Choosing moments to bound the energy of a C₁₆H₁₄ hydrocarbon with two hexagons in the Pariser–Parr–Pople model

The molecule is C₁₆H₁₄, with the SMILES C=Cc1ccc(C=Cc2ccccc2)cc1. Its 16 carbons, numbered in that order, have one π orbital each, and the 17 bonds are 1–2–…–14, 15–16, 3–16, 6–15 and 9–14. The Hamiltonian is H = −t Σ hᵢⱼ + U Σ nᵢ↑nᵢ↓ + Σ Vᵢⱼ(nᵢ − 1)(nⱼ − 1), where hᵢⱼ = Σσ (c†ᵢσ cⱼσ + h.c.) hops along a bond. Here t = 2.4 eV and U = 11.26 eV. The geometry is idealized as flat, with bonds of 1.4 Å, regular rings, radial bonds from the rings and 120° angles in the chains; 1–2–3–4, 15–6–7–8, 6–7–8–9 and 7–8–9–14 are trans. The last sum has each pair of atoms once. At r Å apart, Vᵢⱼ is Ohno's form U/√(1 + (Ur/14.4)²) rounded to 0.01 eV, which at the shortest distances gives 7.59 eV at 1.40 Å, 5.25 eV at 2.425 Å and 4.68 eV at 2.80 Å.

E₀ is the lowest energy of this finite lattice model with 16 π electrons. Which of nine families of constraints raise a lower bound on it most?

Bounds are rounded outwards (lower ones down, upper ones up). Unless stated otherwise, gaps and percentages come from the printed numbers.

The Hückel levels are ±5.394, ±5.070, ±4.042, ±3.149, ±2.400 (twice), ±2.052 and ±1.070 eV, so 16 free electrons close a shell below a gap of 2.140 eV, at a total of −51.15 eV. With the interaction, the best determinant found gives E₀ ≤ −34.807 eV, and a matrix-product state of bond dimension 200 gives E₀ ≤ −37.110 eV. Their difference, 2.303 eV, serves as the correlation energy.

A ground state makes the matrix ⟨A†B⟩ positive semidefinite for A, B in any list of operators, and has ⟨A†(Σnᵢ − 16)⟩ = 0, so the least ⟨H⟩ under these conditions is a lower bound. The first list has 1, cᵢσ, nᵢ, nᵢ↑nᵢ↓, cᵢ↑cᵢ↓, the spins Sᵢ and their adjoints. Averaging over spin rotations and particle–hole conjugation leaves 560 unknown moments, and the bound is −51.153 eV, which up to rounding is no better than dropping the interaction. No state has the optimal moments found. They make atom 2 empty, single and double with probabilities p₀ = 0.000, p₁ = 1.000 and p₂ = 0.000, for which Cauchy–Schwarz limits √(⟨h₁₂⟩² + ⟨h₂₃⟩²) to √(8p₁)(√p₀ + √p₂) = 0.00, yet they have √(1.808² + 0.832²) = 1.99.

At atom 3 the equations of motion are
  [c₃↑, H] = −2.4c₂↑ − 2.4c₄↑ − 2.4c₁₆↑ + 11.26n₃↓c₃↑ + φc₃↑,
  [n₃↓c₃↑, H] = 11.26n₃↓c₃↑ + φn₃↓c₃↑ − 2.4(n₃↓c₂↑ − S⁻₃c₂↓ + c†₂↓c₃↑c₃↓) − 2.4(n₃↓c₄↑ − S⁻₃c₄↓ + c†₄↓c₃↑c₃↓) − 2.4(n₃↓c₁₆↑ − S⁻₃c₁₆↓ + c†₁₆↓c₃↑c₃↓),
where φ = 7.59(n₂ − 1) + 7.59(n₄ − 1) + 7.59(n₁₆ − 1) + 5.25(n₁ − 1) + … is the potential of the other atoms.
They suggest some of these nine candidates, each taken together with adjoints, spin-rotated images and i ↔ j:
- Hubbard operators: nᵢ↓cᵢ↑ on the 16 atoms
- bond hops: c†ᵢσ cⱼσ′ on the 17 bonds
- bond pairs: cᵢσ cⱼσ′ on the 17 bonds
- spin-dressed electrons: Sᶻᵢcⱼ↑ + S⁻ᵢcⱼ↓ on the 17 bonds
- pair-dressed holes: c†ⱼ↓cᵢ↑cᵢ↓ on the 17 bonds
- spin-3/2 operators: S⁺ᵢcⱼ↓ on the 17 bonds
- spin-dressed Hubbard operators: Sᶻᵢ(nⱼ↓ − ½)cⱼ↑ + S⁻ᵢ(nⱼ↑ − ½)cⱼ↓ on the 17 bonds
- two-site density matrices: ρ ⪰ 0 on the 17 bonds
- three-site density matrices: ρ ⪰ 0 on the 21 connected triples

Each round tries every candidate left. The table gives the share of the remaining gap that it closes, and the best is kept. A row ends when its family is kept. We stop after four rounds. Figures for sets whose bounds aren't printed use unrounded values.

candidate | round 1 | round 2 | round 3 | round 4
Hubbard operators | 50% | 7% | 10% | 4%
bond hops | 84%
bond pairs | 26% | 2% | 1% | 1%
spin-dressed electrons | 0% | 12% | 30%
pair-dressed holes | 28% | 5% | 1% | 14%
spin-3/2 operators | 0% | <0.1% | 3% | 0%
spin-dressed Hubbard operators | 0% | 0% | 0.2% | 6%
two-site density matrices | 19% | 1% | 0% | 0%
three-site density matrices | 55% | 20%

round | added | moments | largest block | seconds for the kept set | E₀ ≥ | gap/correlation energy
1 | bond hops | 1321 | 34 | 2.1 | −39.389 | 99%
2 | three-site density matrices | 1989 | 34 | 12 | −38.931 | 79%
3 | spin-dressed electrons | 2415 | 50 | 16 | −38.389 | 56%
4 | pair-dressed holes | 3301 | 84 | 27 | −38.212 | 48%

The spin-dressed electrons work together with the bond hops: they raise the bound by under 0.001 eV in round 1, but by 0.275 eV in round 2. Once the bond hops are in, the gain from three-site density matrices falls from 7.668 eV to 0.458 eV. Leaving one family out of the final set multiplies its gap by 3.8 (bond hops), 1.21 (three-site density matrices), 1.64 (spin-dressed electrons) and 1.16 (pair-dressed holes).

Here are some uncertified moments of the optima found, beside the trial state's. Some spin correlations are left out.

moment | round 1 | round 2 | round 4 | trial state
⟨n₁↑n₁↓⟩ | 0.148 | 0.154 | 0.156 | 0.161
⟨n₂↑n₂↓⟩ | 0.177 | 0.176 | 0.180 | 0.180
⟨n₃↑n₃↓⟩ | 0.194 | 0.189 | 0.209 | 0.210
⟨n₄↑n₄↓⟩ | 0.180 | 0.167 | 0.189 | 0.199
⟨n₅↑n₅↓⟩ | 0.180 | 0.168 | 0.190 | 0.200
⟨n₆↑n₆↓⟩ | 0.197 | 0.188 | 0.213 | 0.211
⟨n₇↑n₇↓⟩ | 0.175 | 0.163 | 0.181 | 0.182
⟨h₁₂⟩ | 1.644 | 1.650 | 1.685 | 1.750
⟨h₂₃⟩ | 0.874 | 0.859 | 0.787 | 0.679
⟨h₃₄⟩ | 1.189 | 1.179 | 1.163 | 1.189
⟨h₃,₁₆⟩ | 1.193 | 1.183 | 1.167 | 1.192
⟨h₄₅⟩ | 1.355 | 1.331 | 1.332 | 1.321
⟨h₅₆⟩ | 1.169 | 1.163 | 1.156 | 1.184
⟨h₆₇⟩ | 0.995 | 0.945 | 0.831 | 0.714
⟨S₁·S₂⟩ | – | −0.410 | −0.424 | −0.446
⟨S₂·S₃⟩ | – | −0.147 | −0.111 | −0.068
⟨S₃·S₄⟩ | – | −0.239 | −0.204 | −0.194
⟨S₃·S₁₆⟩ | – | −0.237 | −0.204 | −0.193
⟨S₄·S₅⟩ | – | −0.299 | −0.266 | −0.238
⟨S₅·S₆⟩ | – | −0.232 | −0.198 | −0.190

With the multipliers checked in interval arithmetic, the families kept give −38.212 ≤ E₀ ≤ −37.110 eV. For the plain Hubbard model on the same graph, in units of t, here is the bracket with the first list and Hubbard operators, and the share of it that one more family closes.

model | Hubbard, U = 1t | Hubbard, U = 2t | Hubbard, U = 4t
E₀ ≤ | −17.596 | −14.451 | −9.867
E₀ ≥ | −17.781 | −15.061 | −11.289
bond hops | 0% | 0.1% | 1%
bond pairs | 0% | 0% | 0%
spin-dressed electrons | 52% | 55% | 51%
pair-dressed holes | 11% | 9% | 7%
spin-3/2 operators | 0% | 0% | 0%
spin-dressed Hubbard operators | 22% | 24% | 30%
two-site density matrices | 0% | 0% | 0%
three-site density matrices | 11% | 15% | 20%